Relaxation rate of a birth–death process with stimulated and spontaneous emission

A count n = 0, 1, 2, … rises by one at rate b(n) = 2n(n − 1) + 3(n + 1) (pairwise autocatalysis + stimulated and spontaneous emission) and falls by one at rate d(n) = 3n + 0.2n(n − 1)(n − 2) (decay + three-body loss). Bound the generator's gap Δ, with no cut-off on n.

Bounds are rounded outwards (lower ones down, upper ones up), and the constant B in Hardy's inequality is rounded up. Percentages come from the printed bounds.

For any observable f, the differences f(n+1) − f(n) decay under a tridiagonal matrix whose row n is −d(n), a(n) = b(n) + d(n+1), −b(n+1). Constants drop out, so its lowest level is Δ. A positive trial vector with successive ratios v(n) gives Chen's Barta-type bound Δ ≥ inf κ(n), κ = a(n) − d(n)/v(n−1) − b(n+1)v(n).
With v = 1, κ = 0.6n² − 4.6n, and runs 0, −4, −6.8, −8.4, −8.8, −8, −6, …. Its least value is at n = 4, and gives no bound.

From π(n+1)/π(n) = b(n)/d(n+1), the equilibrium π runs 0.0178, 0.0178, 0.0178, 0.0227, 0.0324, 0.0468, 0.0646, 0.0830, 0.0983, 0.1069, 0.1069, 0.0986, 0.0841, 0.0667, 0.0493, 0.0341, 0.0222, 0.0136, 0.0079, 0.0043, 0.0022, …, with median 9. Hardy's inequality gives Δ ≥ 1/(4B), where B is the largest product of a tail's probability and the resistance Σ1/(πb) between it and the median. From the unrounded π, the largest on each side are 0.017779 × 35.825 for n ≤ 0 and 0.28653 × 0.13727 for n ≥ 12. So Δ ≥ 1/(4 × 0.637) ≥ 0.392.

To force κ ≥ x, take p(n) = b(n+1)v(n) from the pivots p(n) = a(n) − x − b(n)d(n)/p(n−1):
n | b | d | a | p at x = 1.2, rounded down | at 1.21, up
0 | 3 | 0 | 6 | 4.8 | 4.79
1 | 6 | 3 | 12 | 7.05 | 7.0322
2 | 13 | 6 | 23.2 | 10.936 | 10.899
3 | 24 | 10.2 | 40.8 | 17.215 | 17.13
4 | 39 | 16.8 | 66 | 26.74 | 26.542
5 | 58 | 27 | 100 | 40.236 | 39.79
6 | 81 | 42 | 144 | 58.248 | 57.292
7 | 108 | 63 | 199.2 | 81.189 | 79.23
8 | 139 | 91.2 | 266.8 | 109.46 | 105.59
9 | 174 | 127.8 | 348 | 143.64 | 136.2
10 | 213 | 174 | 444 | 184.77 | 170.68
11 | 256 | 231 | 556 | 234.74 | 208.32
12 | 303 | 300 | 685.2 | 296.76 | 247.65
13 | 354 | 382.2 | 832.8 | 375.68 | 285.26
14 | 409 | 478.8 | 1000 | 477.53 | 312.3
15 | 468 | 591 | 1188 | – | 301.15
16 | 531 | 720 | 1398 | – | 127.26
17 | 598 | 867 | 1631.2 | – | −2444
As p(14) ≥ b(15), continue with v = 1. Then κ(15 + j) − 1.2 ≥ 0.6j² + 13.4j + 64.8 ≥ 0, so Δ ≥ 1.2. The pivot −2444 shows that a finite block has a level at or below 1.21, so Δ ≤ 1.21.

The same two tests, with x optimized:
pivots kept | tail v | Δ ≥ | Δ ≤ | width over the best upper bound | seconds
3 | 1 | none | 2.72 | – | 0.03
7 | 1 | none | 1.43 | – | 0.04
10 | 1 | none | 1.266 | – | 0.04
14 | 1 | 1.191 | 1.2174 | 2.2% | 0.04
17 | 1 | 1.2069 | 1.2099 | 0.25% | 0.03
21 | 1 | 1.20821 | 1.20835 | 0.012% | 0.04
24 | 1 | 1.20825 | 1.20827 | 0.0017% | 0.04

So 1.20825 ≤ Δ ≤ 1.20827, a width of 0.0017% of the upper bound. Hardy reaches 32% of that bound. The test function n has ⟨b⟩/Var n ≈ 217/15.1, about 11.9 times that bound (uncertified).